A one-dimensional complex A₂BC with contact forces

The real line holds two bosons A of mass 5 and charge −1, one particle B of mass 1 and charge −1 and one particle C of mass 5 and charge 4. H = Σpᵢ²/2mᵢ + Σgᵢⱼδ(xᵢ − xⱼ) over six pairs (ħ = 1), with the charges' products g(AA) = 1, g(AB) = 1, g(AC) = −4 and g(BC) = −4. Is A₂BC stable, and where is the bottom E of its spectrum?

Decimal bounds, including those on the margin of stability, are rounded outwards (lower ones down, upper ones up). Percentages come from the printed bounds.

A pair of reduced mass μ has the cusp exp(−κ|x|), with κ = −μg: κ(AA) = −1 × 5/2 = −5/2, κ(AB) = −1 × 5/6 = −5/6, κ(AC) = 4 × 5/2 = 10 and κ(BC) = 4 × 5/6 = 10/3. So AC is bound at −½ × 10 × 4 = −20 and BC is bound at −½ × 10/3 × 4 = −20/3.

Hall–Post: the internal kinetic energy is the sum of the pairs' relative ones with weights (mᵢ + mⱼ)/16, and each weight divides that pair's energy. Dropping the AA and AB repulsion leaves E ≥ −2 × 20/(5/8) − (20/3)/(3/8) = −736/9 ≥ −81.7778.

Barta: E is at least the least Hψ/ψ of any positive ψ. The product ψ of the six cusps cancels every δ, and decays in each gap at the rate a = Σκ of the pairs spanning it. With vᵢ = −∂ᵢ ln ψ/mᵢ, the six orderings up to reflection have
ordering | a | v | Hψ/ψ = −Σ½mv² | probability
AABC | 20/3, 55/3, 70/3 | −4/3, −7/3, −5, 14/3 | −40/9 − 245/18 − 25/2 − 490/9 = −85 | 4/225
AACB | 20/3, 55/3, 5/3 | −4/3, −7/3, 10/3, 5/3 | −40/9 − 245/18 − 250/9 − 25/18 = −425/9 | 56/225
ABAC | 20/3, 10, 70/3 | −4/3, −10/3, −8/3, 14/3 | −40/9 − 50/9 − 160/9 − 490/9 = −740/9 | 22/675
ABCA | 20/3, 10, 20/3 | −4/3, −10/3, 2/3, 4/3 | −40/9 − 50/9 − 10/9 − 40/9 = −140/9 | 77/675
ACAB | 20/3, 10, 5/3 | −4/3, −2/3, 5/3, 5/3 | −40/9 − 10/9 − 125/18 − 25/18 = −125/9 | 308/675
BAAC | 5/3, 10, 70/3 | −5/3, −5/3, −8/3, 14/3 | −25/18 − 125/18 − 160/9 − 490/9 = −725/9 | 88/675
The least value, in AABC, proves E ≥ −85. The probabilities go as 1/Πa, and averaging gives E ≤ −13996/405 ≤ −34.5580.

The v need not be a gradient. Squaring ∂ᵢ + mᵢvᵢ proves E ≥ −max Σ½mv² whenever the separation speeds of two neighbours, before and after their exchange, add up to at least −2g: −2 for AA, −2 for AB, 8 for AC and 8 for BC. The optimum rounds to this, with v reversed and negated in mirror images.
ordering | v | Σ½mv²
AABC | −0.51, −1.51, −4.97, 3.02 | 41.50195
AACB | −1.24, −2.24, 2.89, 2.9 | 41.47325
ABAC | −0.97, −3.15, −1.69, 3.29 | 41.514
ABCA | −2.11, −4.05, −0.05, 2.97 | 41.39
ACAB | −2.89, −0.25, 2.62, 2.56 | 41.4743
BAAC | −1.22, −1.04, −2.04, 3.32 | 41.4082
In ACAB, for instance, AC has 2.64 + 5.36 = 8 with CAAB, CA has 2.87 + 5.13 = 8 with AACB and AB has −0.06 − 1.94 = −2 with ACBA. Hence E ≥ −41.514.

For an upper bound, let the rate in a gap depend freely on the two groups that it separates: a = 9.8 for A–ABC, 2.2 for B–A₂C, 20.1 for C–A₂B, 18 for A₂–BC and 12.2 for AB–AC.
ordering | probability | v | Σ½mv² | contacts Σga
AABC | 0.0288 | −1.96, −1.64, −2.1, 4.02 | 58.93 | 9.8 + 18 − 80.4 = −52.6
AACB | 0.2634 | −1.96, −1.64, 3.16, 2.2 | 43.71 | 9.8 − 72 − 8.8 = −71
ABAC | 0.0425 | −1.96, −2.4, −1.58, 4.02 | 59.13 | 9.8 + 12.2 − 80.4 = −58.4
ABCA | 0.0872 | −1.96, −2.4, 0.48, 1.96 | 22.66 | 9.8 − 48.8 − 39.2 = −78.2
ACAB | 0.3886 | −1.96, −0.48, 2, 2.2 | 22.60 | −39.2 − 48.8 + 2.2 = −85.8
BAAC | 0.1895 | −2.2, −2, −1.58, 4.02 | 59.06 | 2.2 + 12.2 − 80.4 = −66
The unrounded entries give E ≤ −37.6907, and sums of 3, 8 and 24 such functions, with identical particles told apart and then symmetrized, give −38.0899, −38.7087 and −38.8665 (1.4 s).

Against E ≤ −38.8665, relative gaps are 110% for Hall–Post, 119% for Barta and 6.7% for the unrounded v, whose bound is −41.4551 (20 ms). Dropping the AA repulsion lowers that to −45.798. Dropping the AB repulsion lowers that to −45.571. Uncertified, the optimum's multipliers (and the trial state) give probability 0.293 (0.361) to ACAB, 0.265 (0.260) to AACB and 0.255 (0.215) to BAAC, the trial state's three likeliest orderings, while ⟨δ⟩ is 3.40 (4.70) for AA, 1.58 (1.75) for AB, 9.89 (9.57) for AC and 2.58 (2.34) for BC.

The same bound on the fragments gives thresholds of at least −38.4753 for B + A₂C, at least −24.8275 for A + ABC, −20 for AB + AC, −20/3 for A₂ + BC and 0 for C + A₂B. So A₂BC is stable, by at least 0.3912, or about 1.0% of |E|.